25 + 2 unequal charges on the sphere S³ with the Riesz repulsion 1/r²

27 classical particles lie on the unit sphere in ℝ⁴: 25 of kind A with charge q = 1 and 2 of kind B with charge q = 6. A pair at chord distance r has the energy qq′ times 1/r². Enclose the lowest total energy E₀.

Bounds are rounded outwards (lower ones down, upper ones up). Unless stated otherwise, gaps come from the printed bounds, and shares of the gap are rounded so that they add up.

With t = x·y = 1 − r²/2, two unit charges have f(t) = 1/(2 − 2t). The zonal polynomials of S³ are P₁ = t, P₂ = (4t² − 1)/3, P₃ = 2t³ − t, P₄ = (16t⁴ − 12t² + 1)/5, … By the addition theorem, Σ_ij z_i z_j P_k(t_ij) ≥ 0 for any weights z.

First take z = q. Then any h = Σ c_k P_k ≤ f with c₁, c₂, … ≥ 0 gives E₀ ≥ [1369c₀ − 97h(1)]/2, as Σq = 37 and Σq² = 97. That is the Delsarte–Yudin problem for M = 1369/97 ≈ 14.113 equal particles. If their low multipoles vanished, a particle's partners would have Σ t^j = M⟨t^j⟩ − 1, with the uniform average ⟨t^j⟩, that is −1, 2.5284, −1, 0.7642, −1, … The best h of degree m touches f at the nodes t of their Gauss or Radau rule, with weights w, and proves 48.5 Σ w f. The table uses the unrounded t and w.
m | t (w) | f(t) | lower bound
1 | −0.076 (13.11) | 0.4646 | 295.4
2 | −1 (2.36), 0.126 (10.76) | 0.2500, 0.5722 | 327.0
3 | −0.606 (5.24), 0.277 (7.87) | 0.3113, 0.6913 | 343.0
4 | −1 (0.04), −0.599 (5.24), 0.278 (7.84) | 0.2500, 0.3127, 0.6927 | 343.1

A single h touches f at the same t for all pairs, whatever their charges. Instead give pairs of the kinds a and b their own h_ab = c_ab + Σ G_k[a, b] P_k ≤ f. If the matrices G_k are positive semidefinite, each multipole term T_k = ½ Σ_ij q_i q_j G_k[a_i, a_j] P_k(t_ij) is nonnegative, and E is a constant plus Σ_pairs qq′(f − h_ab) + Σ T_k. A certificate of degree 4, checked in interval arithmetic, is
h_AA = 0.70289 + 0.9301 P₁ + 0.7908 P₂ + 0.5163 P₃ + 0.2027 P₄
h_AB = 0.62971 + 0.6657 P₁ + 0.401 P₂ + 0.1408 P₃ + 0.0017 P₄
h_BB = 0.56139 + 0.4765 P₁ + 0.2034 P₂ + 0.0384 P₃ + 0.0001 P₄
The G_k pass an exact positivity test, with determinants 3.6×10⁻⁵, 4.8×10⁻⁵, 1.3×10⁻⁶, 1.7×10⁻⁵. The constant is qq′c_ab for each pair, less ½q² Σ_k G_k[a, a] for each particle:
E₀ ≥ 300 × 0.70289 + 300 × 0.62971 + 36 × 0.56139 − 12.5 × 2.4399 − 36 × 0.7184 = 363.62889.

Semidefinite programs give the best certificates. The middle columns are the dual optimum's nearest shell with at least 0.05 partners, as t (partners), and are uncertified.
degree | A around A | A around B | B around B | lower bound | seconds
1 | 0.009 (24) | −0.131 (25) | −0.29 (1) | 297.8 | 0.08
2 | 0.252 (19.4) | 0.034 (20.79) | −0.247 (1) | 332.7 | 0.1
4 | 0.533 (10.24) | 0.18 (16.39) | −0.294 (0.84) | 363.71 | 0.2
5 | 0.574 (8.2) | 0.24 (15.27) | −0.762 (1) | 367.75 | 0.2
6 | 0.581 (7.89) | 0.25 (14.77) | −0.785 (0.83) | 368.23 | 0.3
10 | 0.583 (7.78) | 0.251 (14.76) | −0.827 (0.82) | 368.31 | 0.4
18 | 0.583 (7.77) | 0.251 (14.74) | −0.834 (0.84) | 368.32 | 0.6

The best of 800 numerical descents has its nearest pairs in these ranges (up to four in a row).
pairs | t (partners) | energy of all such pairs
A around A | 0.7 to 0.38 (8.16), 0.32 to 0.29 (0.56), 0.18 to −0.43 (11.2), −0.56 to −0.64 (0.88) | 203.69
A around B | 0.33 to 0.22 (12), −0.31 to −0.32 (3), −0.42 to −0.51 (5), −0.58 to −0.64 (3) | 148.84
B around B | −0.07 (1) | 16.82
So 368.32 ≤ E₀ ≤ 369.35. Relative to the correlation energy (the 266.7 saved over random positions), the gap is 9.8% with a single h of degree 4, and with matrices 27% at degree 1, 14% at 2, 2.1% at 4, 0.60% at 5, 0.42% at 6, 0.39% at 10 and 0.39% at 18.

From unrounded values, the last gap comes from f − h on AA pairs (40%), f − h on BB pairs (16%), T₆ (15%), T₁₀ (7%) and other terms, each no larger (22% in all). In the degree-18 certificate, the top eigenvectors of G₁, G₂, …, times the charges, weight a B 4.11, 2.78, 1.33, −0.08, −1.31, −2.15 times as much as an A, against the charge ratio 6.